The Neumann gap of a polyomino of 16 squares

· · A B · · · ·
· · C D E F G H
· · · I · · · ·
· · J K L M · ·
N O P · · · · ·

With ∂ψ/∂n = 0 on the boundary of these 16 unit squares, the continuum −∇² has λ₁ = 0. Bound λ₂. Does the Payne–Weinberger bound for convex regions survive?

Bounds are rounded outwards (lower ones down, upper ones up). Widths and ratios come from the printed bounds.

Let m be the mean of ψ on a square. Over adjacent pairs, Σ(m − m′)² ≤ ∫|∇ψ|², and the variance within the squares is at most ∫|∇ψ|²/π². Adding the variances between and within them gives 1/λ₂ ≤ 1/a + 1/π², where a is the gap of the squares' graph Laplacian.

Dropping AC leaves a tree. Join every pair of squares by its path. By Cauchy–Schwarz, 16/a is at most the largest total length of the paths through one link.

link | smaller side | sizes | each side's summed distances to it | total length
DI | ABCDEFGH | 8, 8 | 14, 20 | 8×8 + 8×14 + 8×20 = 336
IK | JKLMNOP | 7, 9 | 13, 22 | 7×9 + 9×13 + 7×22 = 334
JK | JNOP | 4, 12 | 6, 34 | 4×12 + 12×6 + 4×34 = 256
DE | EFGH | 4, 12 | 6, 32 | 4×12 + 12×6 + 4×32 = 248
JP | NOP | 3, 13 | 3, 46 | 3×13 + 13×3 + 3×46 = 216
EF | FGH | 3, 13 | 3, 44 | 3×13 + 13×3 + 3×44 = 210
OP | NO | 2, 14 | 1, 59 | 2×14 + 14×1 + 2×59 = 160
FG | GH | 2, 14 | 1, 57 | 2×14 + 14×1 + 2×57 = 156
KL | LM | 2, 14 | 1, 41 | 2×14 + 14×1 + 2×41 = 124
BD | AB | 2, 14 | 1, 39 | 2×14 + 14×1 + 2×39 = 120
NO | N | 1, 15 | 0, 73 | 15 + 73 = 88
GH | H | 1, 15 | 0, 71 | 15 + 71 = 86
LM | M | 1, 15 | 0, 55 | 15 + 55 = 70
AB | A | 1, 15 | 0, 53 | 15 + 53 = 68
CD | C | 1, 15 | 0, 41 | 15 + 41 = 56

So a ≥ 1/21 and λ₂ ≥ 0.0473. The full Laplacian has the diagonal (2, 2, 2, 4, 2, 2, 2, 1, 2, 2, 3, 2, 1, 1, 2, 2). With 0.0737 taken off it, the pivots are 1.93, 1.41, 1.22, 1.67, 1.33, 1.17, 1.07, −0.0045, 29.3, 1.93, 2.37, 1.50, 0.262, 0.926, 0.847, 7.7×10⁻⁵. Only H's is negative, so a > 0.0737 and λ₂ ≥ 0.0731. From above, try a bilinear ψ with these corner values:

  ·   ·   5   6   6   ·   ·   ·   ·
  ·   ·   5   5   7  12  18  22  23
  ·   ·   4   2   4  12  18  22  23
  ·   · −11  −7  −6  −9  −9   ·   ·
−19 −18 −14 −11  −8  −9  −9   ·   ·
−19 −18 −15 −14   ·   ·   ·   ·   ·

Summed from A to P, ∫|∇ψ|² = (4 + 10 + 34 + 78 + 276 + 216 + 96 + 6 + 556 + 148 + 82 + 34 + 0 + 6 + 76 + 52)/6 = 279, ∫ψ² = (994 + 1300 + 592 + 768 + 2892 + 8208 + 14448 + 18228 + 388 + 4234 + 2344 + 2320 + 2916 + 12324 + 9544 + 6586)/36 = 14681/6 and ∫ψ = 1/4. Without its mean, ψ gives λ₂ ≤ 0.115. On triangles of diameter h, Crouzeix–Raviart elements with Liu's correction, and conforming linear ones, give these lower and upper bounds:

h | edges | lower | upper | width/upper | time
1 | 112 | 0.086 | 0.114 | 25% | 9 ms
1/2 | 416 | 0.092 | 0.104 | 12% | 20 ms
1/4 | 1600 | 0.0956 | 0.1001 | 4.5% | 40 ms
1/8 | 6272 | 0.0968 | 0.0987 | 1.9% | 0.3 s (also bounding λ₃ to λ₆)

The farthest corners are 8 apart across and 4 in height. For a convex region, Payne and Weinberger would give λ₂ ≥ π²/80 = 0.123. Here that is false: it is 1.25 times the upper bound 0.0987, and the bilinear trial state already refutes it.